Bounding an observable with 2-RDM conditions: one N=O bond and two lone pairs of nitrosyl fluoride with its O–N bond stretched to 1.30 Å

Nitrosyl fluoride (FNO, SMILES O=NF), with its O–N bond stretched from 1.14 to 1.30 Å. We keep 8 electrons in 6 localized RHF/cc-pVDZ orbitals, and freeze the other 16. Filled in the mean field: 1 = s(O), 2 = sp(N), 3 = σ(O–N), 4 = π(O–N). Empty: 5 = π*(O–N), 6 = σ*(O–N).

H = Σ h_pq E_pq + ½ Σ (pq|rs)(E_pq E_rs − δ_qr E_ps), where E_pq = a_p†a_q + b_p†b_q, and a and b annihilate up and down electrons. Our bounds are for this finite model, defined by these rounded integrals, with h_pq = h_qp, (pq|rs) = (qp|rs) = (rs|pq) and all others zero. Repulsion integrals under 12 were replaced by their mean field. All energies are in millihartree.
h11 = −4707, h22 = −4093, h33 = −5354, h44 = −4297, h55 = −4043, h66 = −4122, h12 = 34, h13 = −365, h16 = −231, h23 = −217, h26 = 223, h36 = −174, h45 = −171
(11|11) = 876, (11|22) = 287, (11|33) = 559, (11|44) = 571, (11|55) = 506, (11|66) = 577, (22|22) = 816, (22|33) = 501, (22|44) = 445, (22|55) = 556, (22|66) = 528, (33|33) = 875, (33|44) = 620, (33|55) = 595, (33|66) = 770, (44|44) = 573, (44|55) = 552, (44|66) = 591, (55|55) = 591, (55|66) = 595, (66|66) = 739
(13|13) = 26, (14|14) = 72, (15|15) = 62, (16|16) = 57, (23|23) = 16, (24|24) = 36, (25|25) = 76, (26|26) = 43, (34|34) = 60, (35|35) = 24, (36|36) = 207, (45|45) = 189, (46|46) = 31, (56|56) = 37
(11|13) = −12, (11|16) = −65, (11|26) = −52, (11|36) = 172, (11|45) = 214, (22|16) = 54, (22|26) = 53, (22|36) = −137, (22|45) = −172, (33|12) = −15, (33|13) = 41, (33|16) = 83, (33|23) = 20, (33|26) = −65, (33|36) = 23, (33|45) = 21, (44|13) = 24, (44|16) = 35, (44|26) = −40, (44|36) = 45, (44|45) = 58, (55|16) = 39, (55|26) = −20, (55|36) = −22, (55|45) = −26, (66|13) = 22, (66|16) = 58, (66|26) = −44, (66|36) = 19, (66|45) = 18
(13|16) = 30, (13|36) = 32, (13|45) = 18, (14|15) = 66, (14|34) = 30, (14|35) = 14, (14|46) = 17, (14|56) = 15, (15|34) = 30, (15|56) = 18, (16|36) = −16, (16|45) = −26, (23|26) = −20, (23|36) = −24, (23|45) = −16, (24|25) = −51, (24|34) = 19, (24|35) = −15, (24|46) = −14, (24|56) = 14, (25|34) = −29, (25|35) = 16, (25|46) = 13, (25|56) = −22, (26|36) = −19, (26|45) = −23, (34|56) = 42, (35|46) = 27, (36|45) = 154

We want two-sided bounds on A = E42², twice the amplitude for moving a pair from sp(N) to π(O–N), in the lowest singlet. Which conditions matter for it? The variational 2-RDM (two-electron reduced density matrix) lower bound, or bootstrap, is a semidefinite program. Its unknowns are the one- and two-body moments (expectation values), and it minimizes ⟨H⟩ under conditions that the true state meets. The moments that it finds, the minimizer, need not be those of any state. They can be taken real, and averaged over spin rotations and the changes of orbitals' signs that leave H unchanged. We start with the sum rules ⟨N⟩ = 8, ⟨E_pq N⟩ = 8⟨E_pq⟩ and ⟨S²⟩ = 0, and with ⟨O†O⟩ ≥ 0 for every O that removes two electrons (the P condition), adds two (Q) or moves one (G). To bound A, we minimize ⟨A⟩ or ⟨−A⟩ instead, with the ceiling ⟨H⟩ ≤ −22363.43, which is just above the energy of the trial state. At each step we try further conditions, going on to larger ones, up to a limit, if none gains much. We shortlist them by their results, and from that list keep the cheapest that narrows the range at least nine tenths as much as the best. Tables also give the gain in the energy bound.

For orbital 1, say, α1 = a1†a1, β1 = b1†b1, α1′ = 1 − α1, n1 = E11, m1 = 2 − n1, S1 is its spin, and z1, s1 and d1 project on zero, single and double occupation. A configuration lists the number of electrons in each orbital. We compare with a trial state, here the lowest singlet eigenvector, at −22363.440. Its main configurations, with their weights rounded down, are 222200 91.1%, 222020 4.8%, 221111 1.6%, 220202 0.60%, 222110 0.36%, 202220 0.29%. Numbers are computed in floating point unless they are called proved. Proved bounds are rounded outwards. Unproved energies and gains can be off by 1 in their last digit, as we round them so that they add up. Working uses the printed numbers, an expectation value given without working uses the unrounded moments, and a 0 may be a small number rounded.

The trial state has ⟨A⟩ = 0.0246. Adding λA to H, made Hermitian, would change its energy by λ⟨A⟩ − ½χλ² to second order, with χ = 0.0978 per hartree. So actual states with a small extra energy g can shift ⟨A⟩ by about √(2χg). P, Q and G bound the energy by −22369.261, which is g = 5.831 below the ceiling, and that suggests a range of ±0.0338. Diagonalizing H + λA for all λ shows that actual singlet states within that g shift it by −0.0336 and +0.0377 at most.

Step 1. The range is −0.0119 to 0.0691, a width of 0.0810. We always look at the end that is further from the trial state's value. Here that is the upper end, the minimizer of ⟨−A⟩. We show a few of the moments, rounded, in units of 10⁻⁴. We mostly pick ones that differ a lot from the trial state's, or that A or a test below depends on.
moment | meaning | trial state | minimizer
m2 | holes in sp(N) | 112 | 381
n5 | electrons in π*(O–N) | 1355 | 2072
m3n6 | holes in σ(O–N) times electrons in σ*(O–N) | 487 | 596
S3·S5 | spin correlation of σ(O–N) and π*(O–N) | 38 | 61
E42² | a pair from sp(N) to π(O–N) | 246 | 691
E54² | a pair from π(O–N) to π*(O–N) | −4290 | −5166
E32m2 | an electron from sp(N) to σ(O–N), times holes in sp(N) | 17 | 69
Against the trial state, the minimizer changes the terms of H that move no electrons by +34.56. Among the others, it saves most on moving a pair from π(O–N) to π*(O–N) (−16.54), then a pair from sp(N) to π*(O–N) (−9.73), then a pair from σ(O–N) to σ*(O–N) (−5.21).
With K = n5 + n6 electrons excited, ⟨K(K − 1)⟩/⟨K⟩ would be 1 for double excitations alone. It is 1.06 in the trial state and 1.22 in the minimizer, whose excitations come in larger bunches.

In the first two steps we search separately for broken equations ⟨[H, E_pq]⟩ = 0, and may reserve a numbered test for one of them, even if other kinds of test promise more. To find the other numbered tests, we scan thousands of simple inequalities at the minimizer, and pick a few that it breaks, favouring short ones with a large estimated gain.

(1) An eigenstate's energy doesn't change to first order when σ(O–N) is rotated into sp(N), so ⟨[H, E23]⟩ = 0. We write out the commutator's largest terms, with the moments as plain numbers, and add the others last.
⟨[H, E23]⟩ = ⟨−154 E62E54 + 216 m3 − 216 m2 + 358 E32 − 164 E62E63 − 23 E63E54 − 154 E62E45 + …⟩ = −154(0.0947) + 216(0.0382) − 216(0.0381) + 358(0.0168) − 164(0.0321) − 23(−0.2244) − 154(−0.0317) + 0.12 ≈ −3.65, which is impossible.

(2) The spin of π*(O–N) can couple to σ(O–N) only while that holds one electron, and S3·S5 is −¾ in a singlet and ¼ in a triplet. So S3·S5 ≤ ¼ s3.
⟨¼ s3 − S3·S5⟩ = ¼(189) − 61 = −13.75, which is impossible. The trial state gives 9.2.

Erdahl's T2 condition is ⟨O†O + OO†⟩ ≥ 0 for any sum O of products of a creator followed by two annihilators. The three-body terms cancel. T2′ extends T2 by letting each of its two squares add its own single annihilators, on any of the same orbitals, to O.
(3) This tests the amplitude for moving two electrons from π(O–N) and π*(O–N) to σ(O–N) and σ*(O–N) with the T2′ operators u = E46a3, v = a3E35 and w = n6a5, writing (u,v) for ⟨u†v + vu†⟩.
(u,u) = ⟨m3 − ½ m3m4 − ½ m3n6 + ½ m4n6 − 2 S4·S6⟩ = 382 − ½(254) − ½(596) + ½(338) − 2(52) = 22
(v,v) = ⟨m3 − z3 − 2 S3·S5⟩ = 382 − 96 − 2(61) = 164
(w,w) = ⟨n6 + 2 d6⟩ = 483 + 2(135) = 753
(u,v) = ⟨E64E35⟩ = −53
(u,w) = ⟨−½ E64E35⟩ = −½(−53) = 26.5
(v,w) = ⟨½ m3n6⟩ = ½(596) = 298
For O = 3u + 2v − w, (O,O) = 9(22) + 4(164) + 753 + 12(−53) − 6(26.5) − 4(298) = −380, which is impossible. The trial state gives 657.

T1 is like T2, but for products of three annihilators. Three sets in braces give the orbitals for each of O's three factors. We can ask that a few orbitals have a positive reduced density matrix, with only the electron numbers and spins that the other orbitals can complete. Its higher moments are new unknowns, shared with any other condition on those orbitals. The Brillouin conditions are ⟨[H, E_pq]⟩ = 0, which holds in any eigenstate.
A condition's cost is its number of Lagrange multipliers: one for an equation or inequality, and r(r + 1)/2 for each spin block with r rows, which makes 2034 for P, Q and G.
To search for good orbitals for a type of condition, we estimate the gains of many choices for the end that we look at, solve with up to three of the most promising, and list the best for that end. Other candidates may just take the orbitals of a numbered test. In all we solve with 23 conditions, and list 10. From a long list like this one we also drop some at random, but never the best of all for that end.
condition | cost | energy gain | least ⟨A⟩ | greatest ⟨A⟩ | width
(3) alone | 1 | 0.000 | −0.0119 | 0.0686 | 0.0805
(2) alone | 1 | 0.012 | −0.0119 | 0.0690 | 0.0809
(1) alone | 1 | 0.000 | −0.0117 | 0.0684 | 0.0801
(3) with any coefficients | 6 | 0.000 | −0.0119 | 0.0685 | 0.0804
Brillouin conditions | 15 | 0.000 | −0.0117 | 0.0681 | 0.0798
density matrix of {2,3,6} | 91 | 0.479 | −0.0105 | 0.0657 | 0.0762
T2 on {3,4}†{3,4}{5,6} | 172 | 0.066 | −0.0118 | 0.0676 | 0.0794
density matrix of {3,4,5,6} | 507 | 1.591 | −0.0048 | 0.0599 | 0.0647
T1 on {4,6}{2,3,4,5}{2,3,5,6} | 573 | 0.386 | −0.0097 | 0.0658 | 0.0755
T2′ on {3,4,6}†{3,4}{5,6} | 606 | 0.241 | −0.0102 | 0.0666 | 0.0768
The Brillouin conditions close 0% of the energy gap, and 1% of the range. We keep the density matrix of {3,4,5,6}.

Step 2. We look at the upper end, the minimizer of ⟨−A⟩. The unit is now 10⁻⁵.
moment | meaning | trial state | minimizer
m2 | holes in sp(N) | 1124 | 3347
n5 | electrons in π*(O–N) | 13554 | 19130
E31 | an electron from s(O) to σ(O–N) | 1097 | 1342
E42² | a pair from sp(N) to π(O–N) | 2461 | 5990
E54² | a pair from π(O–N) to π*(O–N) | −42902 | −49000

(4) This tests the amplitude for moving an electron from s(O) to σ(O–N) with the T2 operators u = b1†a1a3, v = b3†a1a3 and w = b1†a3a6.
(u,u) = ⟨α1β1′α3 + α1′β1α3′⟩ = ⟨½ m1 − z1 + ⅔ S1·S3⟩ = 136
(v,v) = ⟨α1α3β3′ + α1′α3′β3⟩ = ⟨½ m3 − z3 + ⅔ S1·S3⟩ = 976
(w,w) = ⟨β1′α3α6 + β1α3′α6′⟩ = ⟨½ m3 − ¼ m1m3 + ¼ m1n6 − ¼ m3n6 + ⅓ S1·S3 + ⅓ S1·S6 + ⅓ S3·S6⟩ = 278
(u,v) = ⟨−b3†b1 + b3†b1α1′ + b3†b1α3′⟩ = ⟨−½ E31 + ½ m3E31 + ½ E31m1⟩ = −360
(u,w) = ⟨−a6†a1β1′ + a6†a1α3′⟩ = ⟨−½ E61m1 + ⅙ E61m3 + ⅙ E63E31⟩ = 76
(v,w) = ⟨a6†b3†b1a1⟩ = ⟨½ E31E61⟩ = 4
For O = 8u + 3v − 2w, (O,O) = 64(136) + 9(976) + 4(278) + 48(−360) − 32(76) − 12(4) = −1160, which is impossible. The trial state gives 856.

Braces limit O to some orbitals. Doublet or quartet limits O to that spin.
We solve with 22 conditions, and list 10.
condition | cost | energy gain | least ⟨A⟩ | greatest ⟨A⟩ | width
(4) alone | 1 | 0.077 | −0.0043 | 0.0598 | 0.0641
Brillouin conditions | 15 | 0.008 | −0.0047 | 0.0591 | 0.0638
doublet T2 on {2,3}†{2,3}{3,6} | 105 | 0.121 | −0.0048 | 0.0598 | 0.0646
(4) for every choice of orbitals | 120 | 0.077 | −0.0043 | 0.0598 | 0.0641
quartet T2 on {2,3,4,5} | 300 | 0.215 | −0.0046 | 0.0580 | 0.0626
T2 on {2,6}†{2,6}{1,3,6} | 308 | 0.027 | −0.0048 | 0.0594 | 0.0642
density matrix of {1,2,3,6} | 507 | 1.344 | 0.0003 | 0.0519 | 0.0516
T2 on {2,4}†{2,3,6}{4,5,6} | 731 | 0.113 | −0.0043 | 0.0586 | 0.0629
T1 on {2,3,4,5,6} | 875 | 0.050 | −0.0048 | 0.0593 | 0.0641
quartet T2 on {1,2,3,4,5,6}†{2,4,5,6}{3,4,5,6} | 1830 | 0.900 | −0.0017 | 0.0535 | 0.0552
We keep the density matrix of {1,2,3,6}.

Step 3. We look at the upper end, the minimizer of ⟨−A⟩. The unit is now 10⁻⁴.
moment | meaning | trial state | minimizer
m2 | holes in sp(N) | 112 | 278
n5 | electrons in π*(O–N) | 1355 | 1747
E42² | a pair from sp(N) to π(O–N) | 246 | 519
E52² | a pair from sp(N) to π*(O–N) | −1045 | −1927
E54² | a pair from π(O–N) to π*(O–N) | −4290 | −4737

We solve with 23 conditions, and list 10.
condition | cost | energy gain | least ⟨A⟩ | greatest ⟨A⟩ | width
Brillouin conditions | 15 | 0.012 | 0.0004 | 0.0514 | 0.0510
doublet T1 on {2,4}{2,6}{4,5,6} | 120 | 0.001 | 0.0003 | 0.0519 | 0.0516
T1 on {2,5}{4,6}{2,4,5,6} | 146 | 0.003 | 0.0003 | 0.0519 | 0.0516
density matrix of {2,3,5,6} | 507 | 0.718 | 0.0040 | 0.0473 | 0.0433
T2 on {2,4,5}†{5,6}{2,3,4,6} | 1266 | 0.031 | 0.0006 | 0.0515 | 0.0509
doublet T1 on {2,5}{1,2,3,4,6}{1,3,4,5,6} | 1275 | 0.097 | 0.0007 | 0.0511 | 0.0504
all of T1 | 2695 | 0.340 | 0.0018 | 0.0504 | 0.0486
T2 on {2,3,4,5}†{2,3,4}{4,5,6} | 2874 | 0.094 | 0.0011 | 0.0510 | 0.0499
T2′ on {2,3,4,5} | 2928 | 0.045 | 0.0004 | 0.0515 | 0.0511
T2′ on {1,2,3,4,5}†{4,5,6}{2,3,4,5,6} | 7938 | 1.380 | 0.0080 | 0.0435 | 0.0355
We keep T2′ on {1,2,3,4,5}†{4,5,6}{2,3,4,5,6}.

In one more step we solve with 13 conditions, but the one that we would keep narrows the range by only 5%. We stop without it.

For comparison, we add whole conditions to P, Q and G in place of ours.
condition | cost | energy gap | width | width with the Brillouin conditions too
all of T1 | 2695 | 3.928 | 0.0628 | 0.0622
all of T2′ | 30201 | 0.392 | 0.0180 | 0.0179

For the conditions that we kept, the Lagrange multipliers write A and −A as constants plus terms with nonnegative expectation values (sum-of-squares certificates, too long to print). Rounding them and the trial state, checking in exact arithmetic and rounding the result outwards proves 0.0080 ≤ ⟨A⟩ ≤ 0.0435.